Moment hierarchy for the spin-5/2 Heisenberg model on the pendant-spin face-centred cubic lattice, J = (0.3, 1)

Spins 5/2 sit on the infinite face-centred cubic lattice with one extra site hanging from every site. Its 3D cell has two sites (A, B), and A(1,0,0) is A shifted by (1,0,0) cells. Each cell's seven bonds form two symmetry classes:
class 1, J₁ = 0.3: A–A(1,0,0), A–A(0,1,0), A–A(0,0,1), A–A(1,−1,0), A–A(1,0,1), A–A(0,1,1) (making a connected net)
class 2, J₂ = 1: A–B (to the pendant sites, making dimers)
H = Σ J Sᵢ·Sⱼ counts each bond once, with ħ = 1. Bound the ground-state energy per site, e.

Bounds and proved ranges are rounded outwards (lower ends down, upper ends up), and a tiny safety margin can shift even round values. Gaps and percentages come from the printed numbers.

Let c₁, c₂ be the means of ⟨S·S⟩ over each class. Then e = 0.9 c₁ + 0.5 c₂. Adding angular momenta shows c₂ ≥ −35/4 on a bond and 6c₁ ≥ −35/2 on a tetrahedron (A, A(1,0,0), A(0,1,0), A(0,0,−1)). Multiplying by 0.5 and 0.15 and summing gives e ≥ −7.0000.

Any state bounds e from above. These repeat a unit along the given cell vectors, perhaps with commuting or disjoint gates on top, so that interval arithmetic can evaluate them on the infinite lattice.
optimized unit | repeated by | e ≤
four unentangled spins | (1,0,0) (1,−1,1) (0,1,1) | −5 + 10⁻⁶
four spins with 14 commuting gates exp(−iθSᶻSᶻ), one a bond, in local axes | (1,0,0) (1,−1,1) (0,1,1) | −5.5036
two 6-site clusters | (1,0,2) (1,−1,−1) (0,2,0) | −5.5133
two 6-site clusters joined by three 2-site gates | (1,0,2) (1,−1,−1) (0,2,0) | −5.5290

The matrix ⟨P†Q⟩ over any list of operators is positive semidefinite in every state. A ground state averaged over symmetries keeps its energy, so entries can be equated under translations and 48 point operations, and many vanish or coincide by spin symmetries and time reversal. Optimizing over the remaining entries, or moments, is a semidefinite program, whose dual certificate is verified in interval arithmetic. Lists are centred on A and B, with 1 included, and reach is the sum of an operator's sites' distances from the centre, in bonds. For example, with A, A(1,0,0), B as sites 0 to 2, the matrix's real part, summed over components, includes
P \ Q | S₀ | S₁ | S₂ | iS₀×S₁ | iS₀×S₂
S₀ | 35/4 | c₁ | c₂ | −c₁ | −c₂
S₁ | c₁ | 35/4 | ⟨S₁·S₂⟩ | c₁ | 0
S₂ | c₂ | ⟨S₁·S₂⟩ | 35/4 | 0 | c₂
iS₀×S₁ | −c₁ | c₁ | 0 | 1225/16 − c₁ − ⟨(S₀·S₁)²⟩ | (35/4)⟨S₁·S₂⟩ − Re⟨(S₀·S₁)(S₀·S₂)⟩
iS₀×S₂ | −c₂ | 0 | c₂ | (35/4)⟨S₁·S₂⟩ − Re⟨(S₀·S₁)(S₀·S₂)⟩ | 1225/16 − c₂ − ⟨(S₀·S₂)²⟩

rung | operators added (how many at each centre) | moments | e ≥ | relative gap to −5.5290 | uncertified c₁, c₂ | seconds
1 | Sᵢ to reach 1 (14+2) | 6 | −7.0001 | 27% | −2.92, −8.75 | <0.1
2 | Sᵢ to reach 2 (68+14) | 28 | −7.0001 | 27% | −2.92, −8.75 | <0.1
3 | Sᵢ·Sⱼ on bonds to reach 3 (133+13) | 110 | −7.0001 | 27% | −2.92, −8.75 | 0.2
4 | Sᵢ×Sⱼ on bonds to reach 2 (37+1) | 131 | −5.9260 | 7.2% | −2.15, −7.99 | 0.3
5 | rank-2 SᵢSⱼ on bonds to reach 3 (133+13) | 251 | −5.9259 | 7.2% | −2.15, −7.99 | 0.7
6 | products of spins two steps apart to reach 2 (324+36) | 883 | −5.8640 | 6.1% | −2.09, −7.96 | 4
7 | Sᵢ to reach 3 (202+68) | 930 | −5.7948 | 4.8% | −2.04, −7.91 | 6
Rank 2 is the symmetric traceless part of the tensor product, and pairs two steps apart get all three products. Three-spin products live on connected triples, as Sᵢ(Sⱼ·Sₖ) and Sᵢ·(Sⱼ×Sₖ). Here and below, a list inherits the bound of any list that it contains, where that is higher than its own solve gave.

Starting from rung 6's −5.8640, each group of operators is either dropped or extended by one shell, and the extensions' gains were used to choose rung 7:
operators | e ≥ if dropped | next reach (how many) | moments | e ≥ if extended
Sᵢ | −6.8482 | 3 (202+68) | 930 | −5.7948
Sᵢ·Sⱼ on bonds | −5.9405 | 4 (229+37) | 1054 | −5.8640
Sᵢ×Sⱼ on bonds | −5.9405 | 3 (133+13) | 883 | −5.8093
rank-2 SᵢSⱼ on bonds | −5.8640 | 4 (229+37) | 1381 | −5.8640
products of spins two steps apart | −5.9259 | not run | – | –
three-spin products | absent | 2 (312+0) | 1067 | −5.8526
Dropping Sᵢ costs most, 0.9842 or 294% of that rung's gap. Of the extensions that were run, that of Sᵢ gains most, 0.0692 or 21% of that rung's gap. Adding Sᵢ×Sⱼ on bonds gained 1.0741 at first, but only 0.0765 of that is lost by dropping them now.

Rung 7 raises the −7.0000 worked out above to −5.7948, with a separate certificate that isn't printed. So −5.7948 ≤ e ≤ −5.5290, which is 0.5290 to 0.7948 below the unentangled state's −5. Minimizing and maximizing a mean under rung 6 and e ≤ −5.5290 bounds it too.
symmetry-averaged mean | rung 7, uncertified | best trial state | proved range
c₁ | −2.044 | −1.856 | −2.357 to −1.400
c₂ | −7.911 | −7.717 | −8.537 to −6.815
S·S on A–A(1,1,1) (2 steps) | 2.756 | not run | −0.242 to 6.146
S·S on A–B(1,0,0) (2 steps) | 1.984 | not run | 1.196 to 2.276
S·S on A–B(1,1,1) (3 steps) | −2.830 | not run | −6.608 to 0.815
S·S on A–B(1,1,0) (3 steps) | −0.979 | not run | −2.575 to 2.351

At other values of the spin S, rung 6 and a state with commuting gates, its repeating unit and angles chosen afresh for each row, give these bounds, beside the rung's uncertified means, all divided by S²:
S | e/S² ≥ | e/S² ≤ | relative gap | c₁ | c₂ | S·S on A–A(1,1,1)
1/2 | −1.6060 | −1.4999 | 7.1% | −0.23 | −2.80 | 0.28
1 | −1.1679 | −1.0256 | 14% | −0.31 | −1.78 | 0.40
3/2 | −1.0368 | −0.9408 | 10% | −0.33 | −1.49 | 0.44
2 | −0.9746 | −0.9025 | 8.0% | −0.33 | −1.35 | 0.45
3 | −0.9145 | −0.8663 | 5.6% | −0.34 | −1.22 | 0.46